⁸⁴Se in the f5/2–p3/2–p1/2–g9/2 shell model with a Gaussian force

⁸⁴Se is modelled as six protons outside an inert ⁷⁸Ni core, in the finite basis of the orbits 0f5/2, 1p3/2, 1p1/2 and 0g9/2 at ε = 0, 1.1, 2.5 and 4 MeV. They interact only through the force v exp(−r₁₂²/b²), for oscillator orbitals of length b, with v = −24 MeV in spin singlets and 0 MeV in triplets. Bound the ground-state energy E, the lowest of 6,161 levels.

Bounds are rounded outwards (lower ones down, upper ones up). Gaps come from the printed numbers, and each set of other percentages is rounded to sum to 100%, counting any unlisted rest.

Some diagonal elements of the interaction V, in MeV:
f5/2–f5/2, J = 0, 2, 4: −1.19, −0.48, −0.20
f5/2–p3/2, J = 1…4: 0, −0.16, −0.10, −0.66
f5/2–p1/2, J = 2, 3: −0.57, −0.08
p3/2–p3/2, J = 0, 2: −1.47, −0.47
p3/2–p1/2, J = 1, 2: 0, −0.94
p1/2–p1/2, J = 0: −0.74
Between J = 0 pairs in f5/2, p3/2, p1/2, g9/2, V ≈ [−1.19, −0.46, −0.32, −1.11; −0.46, −1.47, −1.04, −0.55; −0.32, −1.04, −0.74, −0.39; −1.11, −0.55, −0.39, −1.33].

Average over all determinants of (f5/2)⁶. Pair counts times means of the unrounded V are 15·(−0.360) for f5/2–f5/2. With Σε = 0, this centroid gives E ≤ −5.40.

H is the sum over 15 pairs of V + (ε₁ + ε₂)/5, whose lowest eigenvalues are at least −2.528 (J = 0⁺), −1.230 (J = 2⁺), −0.923 (J = 0⁺) and −0.581 (J = 4⁺). So E ≥ 15·(−2.528) ≥ −37.92. By Yang's bound one pair state holds at most 6·18/(2·22) = 27/11 pairs, so filling the multiplets gives E ≥ (27/11)·(−2.528) + (135/11)·(−1.230) + (3/11)·(−0.923) ≥ −21.56.

Minimizing ⟨H⟩ over two-body density matrices that obey necessary conditions gives a lower bound. Coupled to good angular momentum, the matrix has 65 entries. D, Q and G require ⟨O†O⟩ ≥ 0 for O = aa, a†a† and a†a, and T1 and T2 require ⟨O†O + OO†⟩ ≥ 0 for a†a†a† and a†a†a, in blocks labelled by the rank and parity of O. Where a row's optimum clearly violates a block not yet imposed, one is named.
conditions | blocks, largest size | E ≥ | gap | violated eigenvalue | time
D | 13, 6 | −37.917 | 997% | G(1⁺): −2.0 | 30 ms
DQ | 26, 6 | −37.917 | 997% | G(1⁺): −2.0 | 50 ms
DG | 29, 9 | −6.426 | 4.0% | Q(0⁺): −0.024 | 70 ms
DQG | 42, 9 | −6.424 | 3.9% | T2(3/2⁻): −0.073 | 0.1 s
+T1 | 63, 16 | −6.414 | 3.6% | T2(5/2⁻): −0.025 | 0.1 s
+T2 | 88, 50 | −6.329 | 0.95% | – | 0.8 s
From above, Hartree–Fock (80 ms) gives −5.405, seniority 0 (15 states, 9 ms) gives −6.230 and diagonalization in the better parity sector (3,103 states, 50 ms) gives −6.299. So −6.329 ≤ E ≤ −6.299 MeV, with the lower bound from the +T2 row, whose own certificate isn't printed. Gaps to that upper bound are shares of 3.17 MeV, the depth of V's lowest eigenvalue.

In the trial state, the DQG certificate's squares make up its gap of 0.125 MeV (G 55%, D 37%, Q 8%). Of its 16 G blocks, these matter most. Listed, from unrounded values, are the lowest eigenvalue at the DQ optimum, the MeV lost if the block is dropped, its squares' value in the trial state, and the main transitions in its leading square.
block | eigenvalue | loss | value | transitions
(1⁺) | −2.00 | 5.3 | 0.01 | 92% g9/2→g9/2, 5% p3/2→p3/2
(3⁺) | −2.00 | 0.30 | 0.01 | 89% g9/2→g9/2, 9% f5/2→f5/2
(2⁻) | −0.75 | 0.27 | 0.01 | 98% g9/2→f5/2
(2⁺) | −1.74 | 0.026 | 0.02 | 37% p3/2→f5/2, 28% p1/2→f5/2, 20% p1/2→p3/2
(3⁻) | −0.83 | 0.024 | 0.005 | 56% g9/2→f5/2, 41% g9/2→p3/2
(4⁻) | −0.83 | 0.020 | 0.01 | 35% g9/2→p1/2, 29% g9/2→f5/2, 28% g9/2→p3/2

The orbits' occupations (uncertified), and the number of pairs in the fullest J = 0 state, with I the total spin:
optimum | f5/2 | p3/2 | p1/2 | g9/2 | pairs | ⟨I²⟩
DQ | 2.29 | 2.00 | 0.71 | 1.00 | 15.00 | −211.0
DQG | 4.62 | 1.13 | 0.12 | 0.13 | 1.64 | 0.0
+T1 | 4.76 | 1.00 | 0.11 | 0.13 | 1.60 | 0.0
+T2 | 4.84 | 0.93 | 0.11 | 0.12 | 1.59 | 0.1
Hartree–Fock | 6.00 | 0 | 0 | 0 | 1.00 | 0
seniority 0 | 4.79 | 0.98 | 0.12 | 0.12 | 1.63 | 0
diagonalization | 4.87 | 0.91 | 0.11 | 0.11 | 1.58 | 0.0

Neighbouring nuclei, with the same H, have these two lower bounds and upper bound:
nucleus | DQG | +T2 | E ≤
⁸²Ge | −3.70 | −3.66 | −3.64
⁸³As | −4.99 | −4.93 | −4.14
⁸⁴Se | −6.43 | −6.33 | −6.29
⁸⁵Br | −7.99 | −7.86 | −6.84
⁸⁶Kr | −9.71 | −9.54 | −9.47
Removing a proton from ⁸⁴Se changes E by 1.36 to 2.19 MeV. E(⁸³As) + E(⁸⁵Br) − 2E(⁸⁴Se) is between −0.21 and 1.68, which leaves its sign open.